Eight spin-½ electrons on Haldane's sphere at 2l = 11 with Coulomb repulsion, total spin 0

N = 8 spin-½ electrons share the 12 orbitals of one Landau level on a sphere, a finite shell with l = 11/2. That is one flux quantum below the value 2l = 2 N − 4 of the Haldane–Rezayi ν = 1/2 state. With n_m the number of pairs of angular momentum 2l − m (spin triplets for odd m, singlets otherwise), and Haldane's pseudopotentials V_m as coefficients,
H = 0.9602 n₀ + 0.4908 n₁ + 0.3766 n₂ + 0.3215 n₃ + 0.2885 n₄ + 0.2667 n₅ + 0.2515 n₆ + 0.2406 n₇ + 0.2328 n₈ + 0.2275 n₉ + 0.2241 n₁₀ + 0.2225 n₁₁.
These are the rounded values for 1/r (in units of e²/εℓ) in the n = 0 Landau level, with r the chord in magnetic lengths ℓ and radius √(11/2). There is no neutralizing background. Bound the lowest energy E with total spin S = 0.

Bounds are rounded outwards (lower ones down, upper ones up), and the certificate's constant down. Gaps come from the printed numbers.

The 12 numbers n_m ≥ 0 sum to 28, of which S(S + 1)/2 + 3N(N − 2)/8 = 18 are triplets. Spread evenly over the pair states they give 11.162, the mean energy of all 70,785 states with S = S_z = 0. The best S = 0 vector in 11,483 occupation states (0.9 s) gives E ≤ 9.151. Gaps to the upper bound are given as shares of the 2.011 gained below that mean.

Minimizing ⟨H⟩ over mean n_m, under conditions that every state obeys, bounds E from below. The rank-k density multipole has the square G_k = 8 + 2 Σ R_k(m) n_m ≥ 0, where the 6j symbol in R_k(m) = 12(−1)^m{11/2 11/2 11−m; 11/2 11/2 k} makes it a polynomial in x = (11 − m)(12 − m)/71.5 − 1: R₁ = x, R₂ = (429 x² + 6 x − 143)/280. The spin density gives G′_k = 24 + 2 (Σ_triplet − 3 Σ_singlet) R_k n_m ≥ 0.
With G₁ alone, the minimum 8.416 has n₃ = 40/3, n₄ = 10 and n₅ = 14/3, where R₁ ≈ 0.007, −0.217, −0.413 and G₁ = 0.
With G₁ and G₂ alone, the minimum 8.841 has n₂ = 553/66, n₃ = 719/54, n₁₀ = 107/66 and n₁₁ = 253/54, where R₂ ≈ −0.403, −0.510, 0.916, 1.000 and G₁ = G₂ = 0.
With G₁, …, G₃ alone, the minimum 8.998 has n₁ ≈ 1.65, n₂ = 10, n₃ ≈ 6.23, n₇ ≈ 8.93 and n₉ ≈ 1.19, where R₃ ≈ −0.429, −0.393, −0.049, 0.176, −0.532 and G₁ = G₂ = G₃ = 0.
With G₁, …, G₁₀ alone, the minimum 8.999 has n₁ ≈ 1.66, n₂ = 10, n₃ ≈ 6.18, n₇ ≈ 9.32, n₉ ≈ 0.299 and n₁₁ ≈ 0.541, where R₁₀ ≈ −0.0003, 0.003, −0.016, −0.478, −0.055, 1.000 and G₁ = G₂ = G₃ = G₁₀ = 0.
Each row gives the bound, and the multipole that its minimum violates most (relative to its constant term), both from unrounded n_m.
conditions | E ≥ | gap | worst multipole | time
G_k, k ≤ 1 | 8.416 | 37% | G₂ = −17 | <1 ms
G_k, k ≤ 2 | 8.841 | 15% | G₃ = −12 | 1 ms
G_k, k ≤ 3 | 8.998 | 7.6% | G′₆ = −5.4 | 1 ms
G_k, k ≤ 4 | 8.998 | 7.6% | G′₆ = −5.4 | 1 ms
G_k, k ≤ 5 | 8.998 | 7.6% | G′₆ = −5.4 | 1 ms
G_k, k ≤ 6 | 8.998 | 7.6% | G′₆ = −5.4 | 2 ms
G_k, k ≤ 8 | 8.998 | 7.6% | G′₆ = −5.4 | 2 ms
G_k, k ≤ 10 | 8.999 | 7.6% | G′₁ = −4.7 | 3 ms
all G_k, G′_k | 9.006 | 7.2% | all ≥ 0 | 7 ms
Onsager's choice, subtracting the potential's own multipole expansion, gives 8.352 (gap 40%).

A rounded certificate for the full linear program subtracts
0.1209 G₁ + 0.0561 G₂ + 0.0149 G₃ + 0.0017 G′₆ + 0.0009 G′₇ + 0.0041 (triplets − 18)
from H, leaving the constant −1.52380 and pair energies ≥ 0.37605. So E ≥ 28·0.37605 − 1.52380 ≥ 9.005. The best trial state's excess of 0.146 over that sits, by unrounded values, in G₃ (33%), G₂ (31%), G′₆ (13%), n₄ (8%), G′₇ (7%) and n₆ (4%), with the other 4% in smaller terms. The unrounded certificate, which isn't printed, proves the stronger 9.006.

For cubic O, O†O + OO† has no three-body part, so it constrains the n_m too. Its positivity for O = a†a†a† (T1: 28 blocks up to 4×4, 50 ms) leaves the bound as it is. Adding O = a†a†a (T2: 33 blocks up to 12×12, 0.2 s) gives 9.107 (gap 2.2%). In all, 9.107 ≤ E ≤ 9.151, with the lower bound from the run with T2, whose own certificate isn't printed.

The mean n_m for m ≤ 9 at each optimum, and the structure factor from all the unrounded n_m (uncertified):
m | x | spread evenly | linear program | + T1, T2 | best trial
0 | 0.85 | 2.95 | 0 | 0.00 | 0.004
1 | 0.54 | 5.73 | 1.95 | 3.88 | 4.42
2 | 0.26 | 2.44 | 8.98 | 6.06 | 5.82
3 | 0.01 | 4.64 | 7.16 | 5.09 | 3.88
4 | −0.22 | 1.92 | 0 | 2.42 | 2.41
5 | −0.41 | 3.55 | 0 | 3.09 | 4.25
6 | −0.58 | 1.41 | 0 | 0.91 | 1.01
7 | −0.72 | 2.45 | 8.07 | 3.24 | 3.21
8 | −0.83 | 0.90 | 1.02 | 0.46 | 0.54
9 | −0.92 | 1.36 | 0.60 | 2.24 | 1.86
G_k/8 for k = 1, …, 11, linear program: 0, 0, 0, 0.78, 2.84, 1.02, 0.29, 1.53, 0.69, 0.17, 0.58.
+ T1, T2: 0.00, 0.07, 0.22, 1.06, 1.27, 1.06, 0.98, 0.95, 0.88, 0.70, 0.47.
Best trial: 0.00, 0.10, 0.40, 0.80, 1.07, 1.18, 1.12, 0.96, 0.77, 0.65, 0.57.

The same conditions, spin by spin:
S | E ≥ | E ≤
0 | 9.107 | 9.151
1 | 9.109 | 9.195
2 | 9.117 | 9.224
3 | 9.133 | 9.242
4 | 9.181 | 9.283
The ground state must have S ≤ 3. A Zeeman term −B S_z forces S = 4 when B > 0.150, and can't when 0 ≤ B < 0.007.